Two-photon Rabi model: bounds on ⟨a†a⟩

A doublet (σz = ±1, σ₊ = σ₋† = |↑⟩⟨↓|) couples to an untruncated oscillator a. In units of a's quantum,
H = a†a + 2.5σz + 0.1(a² + a†²)(σ₊ + σ₋).
Enclose ⟨a†a⟩ in the lowest of the states that H connects to |0,↓⟩ (no quanta).

Bounds are rounded outwards (lower ones down, upper ones up), and pivots are rounded down. Widths come from the printed numbers.

a²σ₊ annihilates |0,↓⟩, and a†²σ₊ and a†²σ₋ alternately generate |0,↓⟩, |2,↑⟩, |4,↓⟩, |6,↑⟩, |8,↓⟩, …. In this chain d(n) = ⟨n|H|n⟩ and β(n) = ⟨n−1|H|n⟩², counting sites from 0.
|4j,↓⟩: d(2j) = 4j − 2.5, β(2j) = 0.01(4j)(4j−1).
|4j+2,↑⟩: d(2j+1) = (4j+2) + 2.5 = 4j + 4.5, β(2j+1) = 0.01(4j+2)(4j+1).
Thus d = −2.5, 4.5, 1.5, 8.5, 5.5, 12.5, 9.5, 16.5, … and β = 0, 0.02, 0.12, 0.3, 0.56, 0.9, 1.32, 1.82, ….

The lowest state is a trial state for H + εa†a, whose lowest level therefore obeys E(ε) ≤ E(0) + ε⟨a†a⟩. So E(0) is needed from above, and E(±ε) from below. The state ψ = (50, −1) has Σψ² = 2501 and Σdψ² = −6250 + 4.5 = −6245.5, and the links subtract 2(50√0.02) ≥ 14.14, so ⟨H⟩ ≤ (−6245.5 − 14.14)/2501 ≤ −2.5028. Its own value of a†a, (2)/2501 ≈ 8.00e-4, is no bound.

For ε = 0.05, d(2j) = 4.2j − 2.5 and d(2j+1) = 4.2j + 4.6. For any weight q > 0, a link can lower the energy by at most qψ(n)² + (β/q)ψ(n−1)², by a completed square. So H ≥ diag R, with R(n) = d(n) − q(n) − β(n+1)/q(n+1) and q(0) = 0. The weights q(2j) = 0.8(4j) and q(2j+1) = 0.8(4j+2) give
R(2j) = 4.2j − 2.5 − 0.8(4j) − 0.0125(4j+1) = 0.95j − 2.5125,
R(2j+1) = 4.2j + 4.6 − 0.8(4j+2) − 0.0125(4j+3) = 0.95j + 2.9625.
Beyond site 3, R(n) ≥ R(4) = −0.6125 ≥ x = −2.503, so there the pivots of H − x, eliminated inwards by p(n) = d(n) − x − β(n+1)/p(n+1), are at least q(n). From q(4) = 6.4, rounding down:
p(3): 11.303 − 0.56/6.4 → 11.2155
p(2): 4.203 − 0.3/11.2155 → 4.1762
p(1): 7.103 − 0.12/4.1762 → 7.0742
p(0): 0.003 − 0.02/7.0742 → 0.0001
All are positive, so E(0.05) ≥ −2.503.

For ε = −0.05, d(2j) = 3.8j − 2.5 and d(2j+1) = 3.8j + 4.4. The same q gives R(2j) = 0.55j − 2.5125 and R(2j+1) = 0.55j + 2.7625. Beyond site 3, R(n) ≥ R(4) = −1.4125 ≥ x = −2.5031, and from q(4) = 6.4:
p(3): 10.7031 − 0.56/6.4 → 10.6156
p(2): 3.8031 − 0.3/10.6156 → 3.7748
p(1): 6.9031 − 0.12/3.7748 → 6.8713
p(0): 0.0031 − 0.02/6.8713 → 0.0001
So E(−0.05) ≥ −2.5031.

Hence ⟨a†a⟩ ≥ (−2.503 + 2.5028)/0.05 = −0.004 (which is trivial) and ⟨a†a⟩ ≤ (−2.5028 + 2.5031)/0.05 = 0.006. With more digits in the energies, and ⟨a†a⟩ ≈ 8.35e-4 as the scale:
last site kept | ε | lower | upper | width/⟨a†a⟩
1 | ±0.1 | 0.00064 | 0.00101 | 0.44
1 | ±0.01 | −0.0008 | 0.0024 | 3.8
1 | ±0.001 | −0.015 | 0.017 | 38
3 | ±0.1 | 0.000810 | 0.000862 | 0.062
3 | ±0.01 | 0.0008323 | 0.0008376 | 0.0063
3 | ±0.001 | 0.0008339 | 0.0008359 | 0.0024
5 | ±0.1 | 0.000810 | 0.000862 | 0.062
5 | ±0.01 | 0.0008323 | 0.0008376 | 0.0063
5 | ±0.001 | 0.00083450 | 0.00083530 | 9.6e-4

The curvature −E″(0) ≈ 5.1e-4 adds about 5.1e-4|ε| to the width at small ε, while errors in the energies are divided by |ε|. From the row with last site 5 and ε = ±0.001, 0.00083450 ≤ ⟨a†a⟩ ≤ 0.00083530.